Effective mass along ∇y from the ground state's density, in a base-centred orthorhombic lattice with space group Ama2

In the infinite continuum, H = −∇² + (∇²√ρ)/√ρ has ground state √ρ, where

ρ = 1 − 0.3 C₁ − 0.6 C₂ − 0.5 C₃
C₁ = cos y cos z
C₂ = cos y sin z
C₃ = sin x sin y cos z

The coordinates are the phases of the reciprocal basis vectors, in which ∇² = ∂x² + 1.5∂y² + 0.5∂z². For small k along ∇y the lowest band is φ|k|². Bound φ = m/m*, which is also a mean-field condensate's superfluid fraction at this density.

Bounds are rounded outwards (lower ones down, upper ones up). Percentages come from the printed numbers.

For periodic u, the state √ρ exp(iκ(y + u)) has energy κ²J, where J = ⟨ρ|∇(y + u)|²⟩ is a mean over the cell. The best u is exact to order κ², so φ = min J/1.5. Subdividing the cell proves 0.27 ≤ ρ ≤ 1.73, so φ ≥ 0.27. By Cauchy–Schwarz, any conserved current also gives a lower bound. A uniform one gives φ ≥ 1/⟨1/ρ⟩ ≥ 0.82, and straight streamlines (Leggett) the mean of each line's harmonic mean, φ ≥ 0.83. At fixed y, ρ averages to 1, so no u(y) improves on φ ≤ 1.

Any u has a residual r = ∇·ρ∇(y + u), and correcting it would lower J by exactly ⟨r (−∇·ρ∇)⁻¹ r⟩. Replacing ρ there by its extremes puts the minimum between J − R/0.27 and J − R/1.73, where R = ⟨r (−∇²)⁻¹ r⟩. These 14 waves are needed, with −∇²f = tf:

wave | t | mean square
f₁ = sin y sin z | 2 | 1/4
f₂ = sin y cos z | 2 | 1/4
f₃ = sin x cos y cos z | 3 | 1/8
f₄ = sin x | 1 | 1/2
f₅ = sin x sin 2z | 3 | 1/4
f₆ = sin x cos 2z | 3 | 1/4
f₇ = sin 2y | 6 | 1/2
f₈ = sin x cos 2y | 7 | 1/4
f₉ = sin 2y sin 2z | 8 | 1/4
f₁₀ = sin 2y cos 2z | 8 | 1/4
f₁₁ = sin x cos 2y sin 2z | 9 | 1/8
f₁₂ = sin x cos 2y cos 2z | 9 | 1/8
f₁₃ = cos 2x sin 2y | 10 | 1/4
f₁₄ = cos 2x sin 2y cos 2z | 12 | 1/8

∇y·∇C₁ = −1.5 f₂, ∇y·∇C₂ = −1.5 f₁ and ∇y·∇C₃ = 1.5 f₃. So u = 0 has r = 0.9 f₁ + 0.45 f₂ − 0.75 f₃ and R = 0.9²×(1/4)/2 + 0.45²×(1/4)/2 + 0.75²×(1/8)/3 ≈ 0.1500, giving 0.62 ≤ φ ≤ 0.95, which gains nothing from below. Next vary u in f₁, f₂ and f₃.

−∇·(C₁∇f₁) = f₉
−∇·(C₂∇f₁) = (3/4) f₇ − f₁₀
−∇·(C₃∇f₁) = (1/4) f₅ − f₁₁
−∇·(C₁∇f₂) = (3/4) f₇ + f₁₀
−∇·(C₂∇f₂) = f₉
−∇·(C₃∇f₂) = (1/4) f₆ − (3/4) f₈ − f₁₂
−∇·(C₁∇f₃) = (1/4) f₄ + (1/2) f₆ + f₈ + (5/4) f₁₂
−∇·(C₂∇f₃) = (1/2) f₅ + (5/4) f₁₁
−∇·(C₃∇f₃) = (3/8) f₇ + (1/2) f₁₀ − (5/8) f₁₃ − (3/4) f₁₄

With coefficients c₁, c₂ and c₃, J = 1.5 − 0.45 c₁ − 0.225 c₂ + 0.1875 c₃ + 0.5 c₁² + 0.5 c₂² + 0.375 c₃². Near its minimum, u = 0.45 f₁ + 0.23 f₂ − 0.25 f₃ has J ≈ 1.3500 and
r = −0.01 f₂ − 0.01875 f₄ − 0.01875 f₅ − 0.00875 f₆ + 0.207375 f₇ − 0.16125 f₈ + 0.273 f₉ − 0.2635 f₁₀ − 0.4125 f₁₁ − 0.20875 f₁₂ + 0.078125 f₁₃ + 0.09375 f₁₄.
Then R ≈ 0.0124 (its largest parts being 29% from f₇, 19% from f₁₁ and 19% from f₉), so 0.869 ≤ φ ≤ 0.896. The best u has the symmetry of ∇y·∇ρ, and all such waves up to a cutoff give:

symmetrized waves in u | J/1.5 ≤ | φ ≥ | φ ≤ | width/(1 − φ) | time
7 with t ≤ 3 | 0.900 | 0.869 | 0.896 | 24% | 1 ms
17 with t ≤ 8 | 0.8934 | 0.8825 | 0.8917 | 8.3% | 0.9 ms
46 with t ≤ 15 | 0.8904 | 0.8884 | 0.8901 | 1.5% | 5 ms
104 with t ≤ 27 | 0.88978 | 0.88954 | 0.88975 | 0.19% | 2 ms
231 with t ≤ 50 | 0.889703 | 0.889683 | 0.889700 | 0.015% | 14 ms
512 with t ≤ 86 | 0.88969553 | 0.88969473 | 0.88969541 | 0.00062% | 33 ms

So 1.12398017 ≤ m*/m ≤ 1.12398104. Second order in ρ − 1 gives 1 − 0.1500/1.5, which is provably too high, by about 9.3% of 1 − φ. Along ∇x, φ lies in [0.988, 0.989], so that direction is lighter. Along ∇z, φ lies in [0.964, 0.965], so that direction is lighter.

Changing the modulation gives:

ρ | second order | certified φ
1 − 0.15 C₁ − 0.3 C₂ − 0.25 C₃ | 0.975 | [0.974, 0.975]
1 − 0.6 C₂ − 0.5 C₃ | 0.917 | [0.910, 0.911]
1 − 0.3 C₁ − 0.5 C₃ | 0.968 | [0.966, 0.967]
1 − 0.3 C₁ − 0.6 C₂ | 0.916 | [0.908, 0.909]